Frustrating spins 1 on a ring of 9

All 9 sites have spin s = 1. H = Σ J Sᵢ·Sⱼ over 9 bonds:
J = 3 on 1–9, 2–3, 3–4, 4–5, 7–8, 8–9
J = 2 on 5–6, 6–7
J = x on 1–2
As x rises from 0, bound the first point x* at which the ground state's total spin changes.

Bounds are rounded outwards (lower ones down, upper ones up), and the intercepts and slopes of the states' lines are rounded up. Percentages come from the printed bounds.

Write H = A + xB. For x ≤ 0, Lieb–Mattis applies to the sublattices {1,2,4,6,8} and {3,5,7,9}, of spins 5×1 = 5 and 4×1 = 4, so S = 1. Let E be the lowest energy with S = 1, and F that of the other 9 sectors. Certified diagonalization (0.5 s) gives, at x = 0:
S | multiplets | energy ≥ | slope ⟨B⟩ ≤
0 | 232 | −30.921 | −1.073
1 | 603 | −31.598 | 0.458
2 | 750 | −29.081 | 0.577
3 | 672 | −25.339 | 0.684
4 | 468 | −20.484 | 0.788
The 5 sectors left out have energy ≥ −14.581.

Split B into solvable pieces:
  S₁·S₂ ≥ −1×(1 + 1) = −2
So B ≥ −2. By Weyl, F ≥ −30.921 − 2x while E's state at x = 0 gives E ≤ −31.597 + 0.458x, so x* ≥ 0.676/2.458 ≥ 0.275.

E and F are concave, so they lie above their chords and below their states' lines ⟨A⟩ + x⟨B⟩. The spin holds while one of E's lines is under F's chords, and has changed once one of F's lines is under E's chords. A coarse scan first finds the spin changed at x = 1, so start there.
x = 1: E ≥ −31.333 with line −31.358 + 0.027x, and F ≥ −32.076 (S = 0) with line −30.852 − 1.223x.
  −31.597 + 0.458x minus F's chord is −0.676 at 0 and 0.937 at 1, so x* ≥ 1×0.676/1.613 ≥ 0.419.
  −30.852 − 1.223x minus E's chord is 0.746 at 0 and −0.742 at 1, so x* ≤ 1×0.746/1.488 ≤ 0.502.
x = 0.45: E ≥ −31.426 with line −31.559 + 0.298x, and F ≥ −31.422 (S = 0) with line −30.903 − 1.151x.
  [0, 0.45] is safe: at worst, at 0.45, −31.424 < −31.422.
  −31.559 + 0.298x minus F's chord is −0.0029 at 0.45 and 0.815 at 1, so x* ≥ 0.45 + 0.55×0.0029/0.8179 ≥ 0.4519.
  −30.903 − 1.151x minus E's chord is 0.00505 at 0.45 and −0.721 at 1, so x* ≤ 0.45 + 0.55×0.00505/0.72605 ≤ 0.4539.
x = 0.455: E ≥ −31.424 with line −31.5584 + 0.2957x, and F ≥ −31.4277 (S = 0) with line −30.9033 − 1.1522x.
  −31.5584 + 0.2957x minus F's chord is −0.003335 at 0.45 and 0.0038435 at 0.455, so x* ≥ 0.45 + 0.005×0.003335/0.0071785 ≥ 0.4523.
  −30.9033 − 1.1522x minus E's chord is 0.00421 at 0.45 and −0.003551 at 0.455, so x* ≤ 0.45 + 0.005×0.00421/0.007761 ≤ 0.4528.

So 0.4523 ≤ x* ≤ 0.4528. The width is 0.11% of the lower end, and Weyl's bound reached 61% of that end. To first order in x, S = 0 would cross at (−30.921 + 31.598)/(0.458 + 1.073) ≈ 0.442. Classical spins start to cant near 0.333. Further diagonalization finds a ground state with S = 0 at x = 0.454, 1, 2, 3, 4, 6, 10 and 20.